How much charge puts OB¹²⁺'s 4fφ level at −3.125?

An electron in ℝ³ has H = −½Δ − λ(8/r_A + 5/r_B) in atomic units, with A and B fixed 0.8 apart. 4fφ is the lowest level with axial angular momentum 3. We enclose the coupling λ at which its energy is −3.125.

Bounds are rounded outwards (lower ones down, upper ones up), and the denominator ⟨P·WP⟩ is rounded down. Gaps come from the printed bounds.

Put ξ = (r_A+r_B)/0.8, η = (r_B−r_A)/0.8 and ψ = (x+iy)³e^(−ξ)P(ξ,η), with AB along z. Times 2r_Ar_B, the equation becomes LP = λWP, with W = 10.4ξ + 2.4η ≥ 8 and
LP = −(ξ²−1)(P_ξξ − 2P_ξ) − 8ξ(P_ξ − P) − (1−η²)(P_ηη − P) + 8ηP_η.
L is symmetric for the weight [(ξ²−1)(1−η²)]³e^(−2ξ), under which ξ and η are independent, with ⟨ξ⟩ = 591/154, ⟨ξ²⟩ = 1259/77, ⟨ξ³⟩ = 11845/154, ⟨ξ⁴⟩ = 4368/11, ⟨η²⟩ = 1/9, ⟨η⁴⟩ = 1/33, ⟨η⁶⟩ = 5/429 and ⟨η⁸⟩ = 7/1287.

λ is the lowest eigenvalue of this problem, and Temple's bound needs a floor ρ under the second. The values of 1/λ are the eigenvalues of the attraction relative to −½Δ + 3.125. For one charge Z they are (2/5)Z times 1/4 (once), 1/5, 1/6, …, from hydrogen's levels at m = 3. By Weyl's inequality, the sum's second is at most A's second plus B's first. So 1/λ₂ ≤ (16/5)(1/5) + (2)(1/4), and ρ = 50/57 will do. Adding the two top ones already gives λ ≥ 10/13.

L acts as
L(1) = 1 + 8ξ − η²,
L(η) = 9η + 8ξη − η³,
L(ξ) = −2 − 7ξ + 10ξ² − ξη²,
L(η²) = −2 + 19η² + 8ξη² − η⁴,
so P = 39 + ξ + 10η + 3η² has LP = 31 + 305ξ + 90η + 10ξ² + 80ξη + 18η² + 23ξη² − 10η³ − 3η⁴ and WP = 405.6ξ + 93.6η + 10.4ξ² + 106.4ξη + 24η² + 31.2ξη² + 7.2η³.
Then ⟨P·LP⟩/⟨P·WP⟩ ≈ 60518.520/76607.494, the mean, is between 0.789981 and 0.789982, so λ ≤ 0.789982. The residual f = LP − 0.79WP is
31 − 15.424ξ + 16.056η + 1.784ξ² − 4.056ξη − 0.96η² − 1.648ξη² − 15.688η³ − 3η⁴.
Averaged over η, f² is about 965.141 − 971.950ξ + 355.362ξ² − 55.6862ξ³ + 3.18266ξ⁴, and its exact coefficients give ⟨f²⟩ ≤ 26.2. The variance is at most ⟨f²/W⟩/⟨P·WP⟩, and W ≥ 8 puts that under 26.2/(8×76607.494) ≤ 4.28×10⁻⁵. Temple's bound, mean − variance/(ρ − mean), is λ ≥ 0.789981 − 4.28×10⁻⁵/(50/57 − 0.789982) ≥ 0.78949.

Goerisch's device recovers what W ≥ 8 wastes: for any polynomial w, ⟨f²/W⟩ ≤ 2⟨fw⟩ − ⟨Ww²⟩ + ⟨(f−Ww)²⟩/8. From 3.28 at w = 0, the best w of degrees (0,1) in ξ and η gives 2.92 (λ ≥ 0.789543), (1,2) gives 2.18 (λ ≥ 0.789654), (1,4) gives 2.11 (λ ≥ 0.789665), (2,6) gives 0.944 (λ ≥ 0.789839) and (4,8) gives 0.643 (λ ≥ 0.789884).

At w = 0, dropping any term but the 39 from 39 + ξ + 10η + 3η² leaves [0.776, 0.792] without 10η, [0.7874, 0.7902] without ξ and [0.7882, 0.7901] without 3η².

Lehmann's method maximizes Temple's bound over all P of given degrees in ξ and η, still with ρ = 50/57. The small w has the same degrees as P, and the large w, which the gap refers to, one more in ξ and two more in η. Each row raises whichever degree turns out to help more.
degrees | λ ≥ (small w) | λ ≥ (large w) | λ ≤ | gap/λ | time
(0,0) | 0.7735 | 0.7868 | 0.7916 | 0.61% | 2 ms
(0,1) | 0.7864 | 0.7890 | 0.7903 | 0.16% | 3 ms
(1,1) | 0.78856 | 0.78962 | 0.79003 | 0.052% | 7 ms
(1,2) | 0.78967 | 0.78985 | 0.78998 | 0.016% | 10 ms
(2,2) | 0.789893 | 0.789935 | 0.789964 | 0.0037% | 20 ms
(3,2) | 0.7899321 | 0.7899521 | 0.7899621 | 0.0013% | 40 ms
(4,2) | 0.7899406 | 0.7899561 | 0.7899618 | 0.00072% | 60 ms
(4,3) | 0.7899580 | 0.7899597 | 0.7899614 | 0.00022% | 0.1 s
(5,3) | 0.78996013 | 0.78996075 | 0.78996129 | 6.8×10⁻⁵% | 0.2 s

By scaling, charges 8 and 5 at the distance 0.8λ have the energy (−3.125)/λ². By the virial theorem, distance times energy falls as they part, so OB¹²⁺ at 0.8 has 4fφ below (−3.125)/0.789962 ≤ −3.955.